Lowest energy at 3/2 flux quanta per cell in a rectangular lattice with plane group pg

A spinless charge in the infinite plane has H = (−i∇ − A)² + V, with

V = 0.3 C₁ + 0.1 C₂ − 0.1 C₃
C₁ = cos x
C₂ = sin x cos y
C₃ = sin 2x sin y

The coordinates are the phases bᵢ·r of the cell's reciprocal basis, so ∇² = ∂x² + 2∂y², with energies in units of ħ²b₁²/2m. Reciprocal vectors G = (h, j) have integer entries, and |G|² = h² + 2j². Lengths are in units of 1/b₁. The field B = curl A is uniform, and B times the cell's area is 2π × 3/2. Bound the bottom E₀ of the spectrum.

Bounds are rounded outwards (lower ones down, upper ones up) unless marked ≈, and the factors exp(−X/2) and √(1 − exp(−X)) below are rounded up. Percentages come from the printed numbers.

The cell's area is 4π²/√2, so B ≈ 0.3376186, and without V the Landau levels are (2n + 1)B. Term by term V ≥ −(0.3×1 + 0.1×1 + 0.1×1) = −0.5, and subdividing the cell proves V ≥ v = −0.361. Hence E₀ ≥ B + v ≥ −0.024. By the diamagnetic inequality, E₀ is also at least its value with no field, which plane waves put above −0.045. To mix the two, let K = (−i∇ − A)² ≥ B and write H = 0.8K + (0.2K + V). The bracket is at least the bottom of −0.2∇² + V, which plane waves put above −0.147. So E₀ ≥ 0.8B − 0.147 ≥ 0.123, better than either.

Let P project on the lowest Landau level. It turns a wave exp(iG·r) into exp(−X/2) times a unitary, with X = |G|²/2B. These are the waves of V and V²:

wave | G² | sum of coefficients' sizes ≤ | X | exp(−X/2) ≤
C₁ | 1 | 1 | 1.481 | 0.477
C₂ | 3 | 1 | 4.44 | 0.109
C₃ | 6 | 1 | 8.89 | 0.012
C₄ = sin x sin y | 3 | 1 | 4.44 | 0.109
C₅ = cos 2x | 4 | 1 | 5.92 | 0.052
C₆ = sin 2x cos y | 6 | 1 | 8.89 | 0.012
C₈ = cos x sin 2y | 9 | 1 | 13.3 | 0.002
C₉ = sin 3x sin y | 11 | 1 | 16.3 | 0.001
C₁₀ = cos 2x cos 2y | 12 | 1 | 17.8 | 0.001
C₁₁ = cos 4x | 16 | 1 | 23.7 | 0.001
C₁₂ = cos 3x sin 2y | 17 | 1 | 25.2 | 0.001
C₁₃ = cos 4x cos 2y | 24 | 1 | 35.5 | 0.001

So ‖PVP‖ ≤ 0.3×0.477 + 0.1×0.109 + 0.1×0.012 = 0.1552. Each wave leaks out of the level with amplitude √(1 − exp(−X)), so the squared coupling to higher levels is at most (0.3×0.879 + 0.1×0.995 + 0.1×1)² ≤ 0.2146. It's also at most ‖PV²P‖, and
V² = 0.05 − 0.03 C₄ + 0.0425 C₅ + 0.03 C₆ − 0.005 C₈ − 0.03 C₉ − 0.0025 C₁₀ − 0.0025 C₁₁ + 0.005 C₁₂ + 0.0025 C₁₃
makes that at most 0.05 + 0.03×0.109 + 0.0425×0.052 + 0.03×0.012 + 0.005×0.002 + 0.03×0.001 + 0.0025×0.001 + 0.0025×0.001 + 0.005×0.001 + 0.0025×0.001 ≤ 0.0559. The two blocks of H are at least B − 0.1552 ≥ 0.1824 and 3B + v ≥ 0.6518. The 2×2 matrix with that diagonal and squared coupling 0.0559 gives E₀ ≥ 0.083, which is no improvement. From above, the level's Gaussian state damps each wave by exp(−X). Centred at (1, 0)π, where C₁ ≈ −1.00, C₂ ≈ 0 and C₃ ≈ 0, it gives E₀ ≤ 0.270.

The unitaries for (1, 0) and (0, 1) commute up to exp(±2πi × 2/3), so they reduce to 3×3 clock and shift matrices, times phases exp(iθ₁) and exp(iθ₂). Now let P keep N levels. At each θ, Ritz's method gives an upper bound. Any E < (2N + 1)B + v is a lower one if no eigenvalue falls below it on subtracting [PV²P − (PVP)²]/[(2N + 1)B + v − E] (Schur). The best state's energy is stationary in θ, so a grid of half-spacing δ misses it by at most ½Σ|V(G)|(|h| + |j|)²δ² ≈ 0.800δ², an allowance that the lower bounds include.

N | (2N + 1)B + v | E₀ ≥ | E₀ ≤ | width/(B − E₀) | allowance for θ | time
1 | 0.65 | 0.132 | 0.195 | 39% | 0.00030 | 0.6 s
2 | 1.33 | 0.166 | 0.195 | 18% | 0.00030 | 0.6 s
4 | 2.68 | 0.1761 | 0.1801 | 2.5% | 3.3×10⁻⁵ | 1.8 s
8 | 5.38 | 0.17724 | 0.17764 | 0.25% | 3.3×10⁻⁵ | 2.7 s
20 | 13.48 | 0.177337 | 0.177372 | 0.022% | 3.3×10⁻⁵ | 7.8 s

So 0.177337 ≤ E₀ ≤ 0.177372, and the lattice lowers the energy by between 0.160246 and 0.160282. The lowest level's upper bound alone finds 89% of the proved 0.160246. At other fields:

flux quanta | B | E₀ | B − E₀
0 | 0 | [−0.045, −0.044] | [0.044, 0.045]
1 | 0.2251 | [0.097, 0.098] | [0.127, 0.129]
3/2 | 0.3376186 | [0.177337, 0.177372] | [0.160246, 0.160282]
4 | 0.9003 | [0.666, 0.668] | [0.232, 0.235]